Levels of a linear potential with an exponential centre, bounded by its classical partition function

In the continuum in three dimensions, H = −∇² + V(r) (ħ = 1, mass ½), with V(r) = r − 2e^(−r). Bound the lowest level E for ℓ = 0, 1, 2, 4, 5, 8 and 10, from integrals of the Boltzmann factor e^(−tV). Errors, in brackets, are relative to the kinetic energy.

Bounds are rounded outwards (lower ones down, upper ones up). Errors come from the printed numbers, unless stated otherwise.

Dividing out r^ℓ makes each of these levels a ground state in D = 3 + 2ℓ dimensions. There the classical partition function is Z = cJ/t^(D/2), with J = ∫r^(D−1) e^(−tV) dr and c = 2^(1−D)/Γ(D/2). Golden–Thompson gives e^(−tE) ≤ Z for every t (Symanzik's bound). One can instead bound the kinetic energy by the density's entropy (log-Sobolev), and then use Gibbs' variational principle. That raises the bound to E ≥ (D ln(e/2) − ln Z)/t, which is exact for an oscillator. For comparison, Hardy's inequality gives E ≥ min[V + 0.25(D − 2)²/r²]. From above, ψ = e^(−tV/2) has the energy ⟨V⟩ + 0.25t²⟨V′²⟩, where V′ = 1 + 2e^(−r). Integrals are enclosed in interval arithmetic, and errors are measured from the middle of a validated node count's interval.

For ℓ = 0, D = 3, c = 1/(2√π) and 1.776 < E < 1.777, with a kinetic energy near 1.00.
- Hardy's inequality gives the minimum of V + 0.25/r², at r ≈ 0.62, so E ≥ 0.19 (159%).
- Symanzik, at t = 1.8: J ≈ 1.171 and ln Z ≈ −1.989, so E ≥ 1.10 (68%).
- Log-Sobolev, at t = 1.5: J ≈ 1.347, so tE is at least about 0.921 + 1.576, and E ≥ 1.66 (12%). Numerically, Gibbs' step causes 84% of the unrounded error.
- The trial state, at t = 1.3: ⟨V⟩ ≈ 1.2155 and ⟨V′²⟩ ≈ 2.61470, so E ≤ 2.33 (55%).

The log-Sobolev bound in the other sectors:
ℓ | c | t | J | ln Z | lower
1 | 1/(12√π) | 1.9 | 1.7276 | −4.1152 | 2.973 (7.0%)
2 | 1/(120√π) | 2.3 | 3.3217 | −7.0746 | 4.009 (4.6%)
4 | 1/(30240√π) | 2.7 | 79.030 | −11.9823 | 5.688 (2.2%)
5 | 1/(665280√π) | 2.9 | 534.79 | −14.6191 | 6.416 (1.7%)
8 | 1/(17643225600√π) | 3.4 | 538670 | −22.5950 | 8.360 (0.94%)
10 | 1/(28158588057600√π) | 3.6 | 1.8503×10⁸ | −27.2359 | 9.525 (0.75%)

The other two lower bounds, the trial state's upper bound, and the true level with its uncertified kinetic energy:
ℓ | Hardy | Symanzik | trial state | E between | ⟨T⟩
1 | 2.05 (78%) | 2.23 (64%) | 3.49 (33%) | 3.0643 and 3.0644 | 1.30
2 | 3.26 (53%) | 3.13 (61%) | 4.40 (21%) | 4.0796 and 4.0797 | 1.55
4 | 5.08 (33%) | 4.56 (59%) | 5.92 (9.4%) | 5.7321 and 5.7322 | 2.00
5 | 5.84 (28%) | 5.17 (58%) | 6.61 (7.1%) | 6.4533 and 6.4534 | 2.21
8 | 7.86 (19%) | 6.79 (57%) | 8.484 (3.5%) | 8.3864 and 8.3865 | 2.82
10 | 9.05 (16%) | 7.75 (56%) | 9.634 (2.7%) | 9.5488 and 9.5489 | 3.19

Hardy beats Symanzik for ℓ = 2, 4, 5, 8 and 10, but never beats log-Sobolev here.